Moment hierarchy for the spin-1/2 Heisenberg model on the pendant-spin kagome lattice, J = (1, −0.4)

Spins 1/2 sit on the infinite kagome lattice with one extra site hanging from every site. Its 2D cell has six sites (A1 to A3, B1 to B3), and A2(0,1) is A2 shifted by (0,1) cells. Each cell's nine bonds form two symmetry classes:
class 1, J₁ = 1: A1–A2, A1–A2(0,1), A1–A3, A1–A3(−1,1), A2–A3, A2–A3(−1,0) (making a connected net)
class 2, J₂ = −0.4: A1–B1, A2–B3, A3–B2 (to the pendant sites, making dimers)
H = Σ J Sᵢ·Sⱼ counts each bond once, with ħ = 1. Bound the ground-state energy per site, e.

Bounds and proved ranges are rounded outwards (lower ends down, upper ends up), and a tiny safety margin can shift even round values. Gaps and percentages come from the printed numbers.

Let c₁, c₂ be the means of ⟨S·S⟩ over each class. Then e = c₁ − 0.2 c₂. Adding angular momenta shows −c₂ ≥ −1/4 on a bond and 3c₁ ≥ −3/4 on a triangle (A1, A2, A3). Multiplying by 0.2 and 1/3 and summing gives e ≥ −0.3000.

Any state bounds e from above. These repeat a unit along the given cell vectors, perhaps with commuting or disjoint gates on top, so that interval arithmetic can evaluate them on the infinite lattice.
optimized unit | repeated by | e ≤
six unentangled spins | (1,0) (0,1) | −0.175 + 10⁻⁶
six spins with 9 commuting gates exp(−iθSᶻSᶻ), one a bond, in local axes | (1,0) (0,1) | −0.2299
one 16-site and two 1-site clusters | (1,1) (1,−2) | −0.2241
one 16-site and two 1-site clusters joined by three 4-site gates | (1,1) (1,−2) | −0.2395

The matrix ⟨P†Q⟩ over any list of operators is positive semidefinite in every state. A ground state averaged over symmetries keeps its energy, so entries can be equated under translations and 12 point operations, and many vanish or coincide by spin symmetries and time reversal. Optimizing over the remaining entries, or moments, is a semidefinite program, whose dual certificate is verified in interval arithmetic. Lists are centred on A1 and B1, with 1 included, and reach is the sum of an operator's sites' distances from the centre, in bonds. For example, with A1, A2, B1 as sites 0 to 2, the matrix's real part, summed over components, includes
P \ Q | S₀ | S₁ | S₂ | iS₀×S₁ | iS₀×S₂
S₀ | 3/4 | c₁ | c₂ | −c₁ | −c₂
S₁ | c₁ | 3/4 | ⟨S₁·S₂⟩ | c₁ | 0
S₂ | c₂ | ⟨S₁·S₂⟩ | 3/4 | 0 | c₂
iS₀×S₁ | −c₁ | c₁ | 0 | 3/8 − (1/2)c₁ | (1/2)⟨S₁·S₂⟩
iS₀×S₂ | −c₂ | 0 | c₂ | (1/2)⟨S₁·S₂⟩ | 3/8 − (1/2)c₂

rung | operators added (how many at each centre) | moments | e ≥ | relative gap to −0.2395 | uncertified c₁, c₂ | seconds
1 | Sᵢ to reach 1 (6+2) | 5 | −0.5251 | 119% | −0.38, 0.75 | <0.1
2 | Sᵢ to reach 4 (72+40) | 87 | −0.5251 | 119% | −0.38, 0.75 | <0.1
3 | Sᵢ·Sⱼ on bonds to reach 6 (57+23) | 176 | −0.3001 | 25% | −0.25, 0.25 | 0.1
4 | Sᵢ×Sⱼ on bonds to reach 6 (57+23) | 351 | −0.2936 | 23% | −0.25, 0.22 | 0.3
5 | rank-2 SᵢSⱼ on bonds to reach 6 (57+23) | 351 | −0.2936 | 23% | −0.25, 0.22 | 0.4
6 | products of spins two steps apart to reach 3 (96+12) | 964 | −0.2808 | 17% | −0.24, 0.21 | 1
7 | three-spin products to reach 3 (88+16) | 1377 | −0.2675 | 12% | −0.23, 0.21 | 2
8 | Sᵢ·Sⱼ on bonds to reach 8 (103+57); products of spins two steps apart to reach 6 (468+198); three-spin products to reach 4 (136+16) | 4437 | −0.2640 | 10% | −0.22, 0.21 | 54
Rank 2 is the symmetric traceless part of the tensor product, and pairs two steps apart get all three products. Three-spin products live on connected triples, as Sᵢ(Sⱼ·Sₖ) and Sᵢ·(Sⱼ×Sₖ). The levels of a bond require −c₂ ≥ −0.25, but rungs 1 and 2 have −0.75 and −0.75. Rung 3 has −0.25.

Starting from rung 7's −0.2675, each group of operators is either dropped or extended by one shell, and the extensions' gains were used to choose rung 8:
operators | e ≥ if dropped | next reach (how many) | moments | e ≥ if extended
Sᵢ | −0.2695 | 5 (112+72) | 1717 | −0.2675
Sᵢ·Sⱼ on bonds | −0.2679 | 7 (91+47) | 1520 | −0.2674
Sᵢ×Sⱼ on bonds | −0.2697 | 7 (91+47) | 1663 | −0.2672
rank-2 SᵢSⱼ on bonds | −0.2675 | 7 (91+47) | 1806 | −0.2675
products of spins two steps apart | −0.2704 | 4 (198+60) | 2023 | −0.2650
three-spin products | −0.2808 | 4 (136+16) | 2015 | −0.2667
Dropping three-spin products costs most, 0.0133 or 48% of that rung's gap. Of the extensions that were run, that of products of spins two steps apart gains most, 0.0025 or 8.9% of that rung's gap. Adding Sᵢ·Sⱼ on bonds gained 0.225 at first, but only 0.0004 of that is lost by dropping them now.

Rung 8 raises the −0.3000 worked out above to −0.2640, with a separate certificate that isn't printed. So −0.2640 ≤ e ≤ −0.2395, which is 0.0645 to 0.0890 below the unentangled state's −0.175. Diagonalizing 18 sites with periods (1,1) (1,−2) gives an uncertified −0.2548. Minimizing and maximizing a mean under rung 7 and e ≤ −0.2395 bounds it too.
symmetry-averaged mean | rung 8, uncertified | best trial state | proved range
c₁ | −0.223 | −0.198 | −0.235 to −0.189
c₂ | 0.206 | 0.208 | ≥ 0.025
S·S on A1–B2 (2 steps) | −0.135 | not run | −0.212 to 0.053
S·S on A1–A2(1,0) (2 steps) | 0.043 | not run | −0.167 to 0.241
S·S on A1–A1(1,0) (3 steps) | −0.052 | not run | ≥ −0.423
S·S on A1–B2(−1,0) (3 steps) | 0.062 | not run | ≥ −0.311
S·S on A1–B1(1,0) (4 steps) | −0.095 | not run | not run

At other values of J₂, rung 7 and a state with commuting gates, its repeating unit and angles chosen afresh for each row, give these bounds, beside the rung's uncertified means:
J₂ | e ≥ | e ≤ | relative gap | c₁ | c₂ | S·S on A1–B2
−1 | −0.3354 | −0.2956 | 13% | −0.22 | 0.24 | −0.17
−0.8 | −0.3121 | −0.2734 | 14% | −0.22 | 0.23 | −0.17
−0.6 | −0.2893 | −0.2515 | 15% | −0.22 | 0.22 | −0.16
−0.2 | −0.2476 | −0.2089 | 19% | −0.23 | 0.18 | −0.12
0 | −0.2345 | −0.1884 | 24% | −0.23 | 0.00 | 0.00
0.4 | −0.2910 | −0.2449 | 19% | −0.20 | −0.44 | 0.13